Testing the largest local energy for a quadratic-plus-quartic potential on the line

(a) A particle on the line has H = −d²/dx² + V with V = x⁴/4 − x² (ħ²/2m = 1). E₀ is its lowest energy. The ground state has no node, so work among even states. By symmetry all formulas are written for x > 0. Let φ > 0 have −φ′/φ = W, where W = −x²/2 − x/2. Prove or refute the claim E₀ ≤ sup Hφ/φ.
(b) As in (a), with V = 2x⁴ − x² and W = x/2 − 3x².
(c) As in (a), with V = 4x⁴ − x² and W = x − 3x².

Bounds are rounded outwards (lower ones down, upper ones up). Gaps and percentages come from the rounded numbers as printed.

(a) The local energy is U = Hφ/φ = V + W′ − W². Here
  W′ = −x − 1/2 and W² = x⁴/4 + x³/2 + x²/4
  U = −x³/2 − 5x²/4 − x − 1/2
  −1/2 − U = x³/2 + 5x²/4 + x ≥ 0
so sup U ≤ −1/2 = −0.5. That would bound E₀ if φ were a trial state, but it is not normalizable.

The other half of Barta's inequality, E₀ ≥ inf U, holds for any other W too, and needs no decay. With W = bx² + ax, U = (1/4 − b²)x⁴ − 2abx³ − (a² + 1)x² + 2bx + a, and inf U is largest near a = −0.272 and b = 0.453. For W = 2x²/5 − 3x/10,
  W′ = 4x/5 − 3/10 and W² = 4x⁴/25 − 6x³/25 + 9x²/100
  U = 9x⁴/100 + 6x³/25 − 109x²/100 + 4x/5 − 3/10
  U + 1/3 = (x − 4/3)²(9x²/100 + 12x/25 + 13/700) + (2/175)(x − 1/6)² ≥ 0
so E₀ ≥ −1/3 > −0.334. That exceeds −1/2, so the claim is false.

Upper bound. Take ψ = (1 + x²/2)χ with χ = e^(−x²/2), so that ψ′/χ = −x³/2. Averaging over the normalized χ², ⟨xⁿ⁺²⟩/⟨xⁿ⟩ = (n + 1)/2, so ⟨x²⟩ = 1/2, ⟨x⁴⟩ = 3/4, ⟨x⁶⟩ = 15/8 and ⟨x⁸⟩ = 105/16. Then
  norm = ⟨x⁴/4 + x² + 1⟩ = 3/16 + 1/2 + 1 = 27/16
  kinetic = ⟨x⁶/4⟩ = 15/32
  potential = ⟨x⁸/16 − 3x⁴/4 − x²⟩ = 105/256 − 9/16 − 1/2 = −167/256
and E₀ ≤ (15/32 − 167/256)/(27/16) = −47/432 < −0.108.

So −0.334 ≤ E₀ ≤ −0.108, a gap of 26% of the zero-point energy (0.870). Numerically (uncertified) E₀ ≈ −0.1304. On the same scale the lower bound misses it by 23%, and the upper by 2.6%.

(b) Here
  W′ = 1/2 − 6x and W² = 9x⁴ − 3x³ + x²/4
  U = −7x⁴ + 3x³ − 5x²/4 − 6x + 1/2
  1/2 − U = 7x⁴ − 3x³ + 5x²/4 + 6x = 7x²(x − 3/14)² + 13x²/14 + 6x ≥ 0
so sup U ≤ 1/2 = 0.5. That would bound E₀ if φ were a trial state, but it is not normalizable.

With W = bx² + ax, U = (2 − b²)x⁴ − 2abx³ − (a² + 1)x² + 2bx + a, and inf U is largest near a = 0.853 and b = 0.617. For W = 4x²/5 + 4x/5,
  W′ = 8x/5 + 4/5 and W² = 16x⁴/25 + 32x³/25 + 16x²/25
  U = 34x⁴/25 − 32x³/25 − 41x²/25 + 8x/5 + 4/5
  U − 4/5 = 34x⁴/25 − 32x³/25 − 41x²/25 + 8x/5 = x(x − 1)²(34x/25 + 27/20) + (9/100)x(x − 5/3)² ≥ 0
so E₀ ≥ 4/5 = 0.8. That exceeds 1/2, so the claim is false.

Upper bound. The state ψ = e^(−ax²/2) has ⟨xⁿ⁺²⟩/⟨xⁿ⟩ = (n + 1)/(2a), and kinetic energy a/2. So ⟨H⟩ = a/2 + 3/(2a²) − 1/(2a), which has a minimum near a = 1.63, and a = 3/2 gives E₀ ≤ 3/4 + 2/3 − 1/3 = 13/12 < 1.084.

So 0.800 ≤ E₀ ≤ 1.084, a gap of 25% of the zero-point energy (1.15). Numerically (uncertified) E₀ ≈ 1.0296. On the same scale the lower bound misses it by 20%, and the upper by 4.7%.

(c) Here
  W′ = 1 − 6x and W² = 9x⁴ − 6x³ + x²
  U = −5x⁴ + 6x³ − 2x² − 6x + 1
  1 − U = 5x⁴ − 6x³ + 2x² + 6x = 5x²(x − 3/5)² + x²/5 + 6x ≥ 0
so sup U ≤ 1. That would bound E₀ if φ were a trial state, but it is not normalizable.

With W = bx² + ax, U = (4 − b²)x⁴ − 2abx³ − (a² + 1)x² + 2bx + a, and inf U is largest near a = 1.24 and b = 0.805. For W = 3x²/4 + 5x/4,
  W′ = 3x/2 + 5/4 and W² = 9x⁴/16 + 15x³/8 + 25x²/16
  U = 55x⁴/16 − 15x³/8 − 41x²/16 + 3x/2 + 5/4
  U − 2407/2048 = (x − 3/4)²(55x²/16 + 105x/32 + 9/256) + (25/64)(x − 3/8)² ≥ 0
so E₀ ≥ 2407/2048 > 1.17. That exceeds 1, so the claim is false.

Upper bound. The state ψ = e^(−ax²/2) has ⟨xⁿ⁺²⟩/⟨xⁿ⟩ = (n + 1)/(2a), and kinetic energy a/2. So ⟨H⟩ = a/2 + 3/a² − 1/(2a), which has a minimum near a = 2.14, and a = 2 gives E₀ ≤ 1 + 3/4 − 1/4 = 3/2 = 1.5.

So 1.17 ≤ E₀ ≤ 1.50, a gap of 22% of the zero-point energy (1.51). Numerically (uncertified) E₀ ≈ 1.446. On the same scale the lower bound misses it by 18%, and the upper by 3.6%.